A one-dimensional mixture of three Bose gases with contact repulsion

Spinless particles fill an infinite line, with ħ = 1, total density 1 and pair potentials λc δ(x − x′). We bound the ground-state energy per particle, E, at λ = 0.05, 0.1, 0.5 and 5.

Species | Density | Mass | c with A | c with B | c with C
A (boson) | 0.6 | 1 | 2 | 1 | 0
B (boson) | 0.1 | 1 | 1 | 4 | 1
C (boson) | 0.3 | 1 | 0 | 1 | 4

Bounds on E and e(γ) are rounded outwards (lower ones down, upper ones up). Gaps come from the printed numbers.

A Lieb–Liniger gas of density n, inverse mass μ and coupling g has the energy density μn³e(γ)/2, with γ = g/(μn). Here e rises from γ at weak coupling to π²/3, and is enclosed from its integral equation, at the unrounded γ. The lowest state of any symmetry is bosonic, so this is a lower bound for any set of species that share μ and g. Split H into such pieces, where the μ's of those that hold a species add to at most its 1/mass, and the g's of those that hold a pair to at most its λc. The pieces' energies add to a lower bound.

λ | Piece | n | μ | g | γ | e(γ) ≥ | Energy
0.05 | AB | 0.7 | 0.49 | 0.05 | 0.146 | 0.12352 | 0.010380
0.05 | BC | 0.4 | 0.28 | 0.05 | 0.446 | 0.33262 | 0.002980
0.05 | A | 0.6 | 0.51 | 0.05 | 0.163 | 0.13709 | 0.007551
0.05 | B | 0.1 | 0.23 | 0.1 | 4.35 | 1.6532 | 0.000190
0.05 | C | 0.3 | 0.72 | 0.15 | 0.694 | 0.47964 | 0.004662
So E ≥ 0.02576.
0.1 | AB | 0.7 | 0.51 | 0.1 | 0.280 | 0.22224 | 0.019438
0.1 | BC | 0.4 | 0.3 | 0.1 | 0.833 | 0.55472 | 0.005325
0.1 | A | 0.6 | 0.49 | 0.1 | 0.340 | 0.26338 | 0.013938
0.1 | B | 0.1 | 0.19 | 0.2 | 10.5 | 2.3466 | 0.000223
0.1 | C | 0.3 | 0.7 | 0.3 | 1.43 | 0.83279 | 0.007870
So E ≥ 0.04679.
0.5 | AB | 0.7 | 0.53 | 0.5 | 1.35 | 0.7985 | 0.07258
0.5 | BC | 0.4 | 0.37 | 0.5 | 3.38 | 1.446 | 0.01712
0.5 | A | 0.6 | 0.47 | 0.5 | 1.77 | 0.9686 | 0.04917
0.5 | B | 0.1 | 0.1 | 1 | 100 | 3.162 | 0.00016
0.5 | C | 0.3 | 0.63 | 1.5 | 7.94 | 2.140 | 0.01820
So E ≥ 0.1572.
5 | AB | 0.7 | 0.63 | 5 | 11.3 | 2.397 | 0.2590
5 | BC | 0.4 | 0.365 | 5 | 34.2 | 2.938 | 0.0343
5 | A | 0.6 | 0.37 | 5 | 22.5 | 2.778 | 0.1110
5 | B | 0.1 | 0.005 | 10 | 20000 | 3.288 | 8×10⁻⁶
5 | C | 0.3 | 0.635 | 15 | 78.7 | 3.129 | 0.0268
So E ≥ 0.431.

From above, a group of species shares one Lieb–Liniger wavefunction, with μ averaged over its particles and g over its pairs. Groups that overlap are independent, and add the mean field λc n n′ for each two of their species. Separate domains divide the line; n is then the density inside one, and its energy is weighted by its share.

λ | Group | Domain (share) | n | μ | g | γ | e(γ) ≤ | Energy
0.05 | A | 1 (1) | 0.6 | 1 | 0.1 | 0.167 | 0.1396 | 0.015077
0.05 | B | 1 (1) | 0.1 | 1 | 0.2 | 2.00 | 1.051 | 0.000526
0.05 | C | 1 (1) | 0.3 | 1 | 0.2 | 0.667 | 0.4641 | 0.006265
Mean field adds 0.004500, so E ≤ 0.02637.
0.1 | A | 1 (1) | 0.6 | 1 | 0.2 | 0.333 | 0.25883 | 0.027954
0.1 | B | 1 (1) | 0.1 | 1 | 0.4 | 4.00 | 1.5845 | 0.000792
0.1 | C | 1 (1) | 0.3 | 1 | 0.4 | 1.33 | 0.79245 | 0.010698
Mean field adds 0.009000, so E ≤ 0.04845.
0.5 | A | 1 (1) | 0.6 | 1 | 1 | 1.67 | 0.9284 | 0.10027
0.5 | B | 1 (1) | 0.1 | 1 | 2 | 20.0 | 2.725 | 0.00136
0.5 | C | 1 (1) | 0.3 | 1 | 2 | 6.67 | 2.004 | 0.02705
Mean field adds 0.04500, so E ≤ 0.1737.
5 | A | 1 (0.86) | 30/43 | 1 | 10 | 14.3 | 2.5454 | 0.3717
5 | C | 1 (0.86) | 15/43 | 1 | 20 | 57.3 | 3.0722 | 0.0561
5 | B | 2 (0.14) | 5/7 | 1 | 20 | 28.0 | 2.8681 | 0.0732
So E ≤ 0.501.

Method | λ = 0.05 | λ = 0.1 | λ = 0.5 | λ = 5
E ≥, pieces of one species (0.02 s per λ) | 0.02186 | 0.03943 | 0.1286 | 0.327
E ≥, pieces of up to two species (0.05 s) | 0.02576 | 0.04679 | 0.1572 | 0.431
E ≥, pieces of up to three species (0.04 s) | 0.02576 | 0.04679 | 0.1572 | 0.431
E ≤, all independent | 0.02637 | 0.04845 | 0.1737 | 0.778
E ≤, one group | 0.02913 | 0.05561 | 0.2274 | 0.992
E ≤, all apart | 0.05741 | 0.10690 | 0.3922 | 1.234
E ≤, best grouping | 0.02637 | 0.04845 | 0.1737 | 0.501
best gap/upper bound | 2.3% | 3.4% | 9.5% | 14%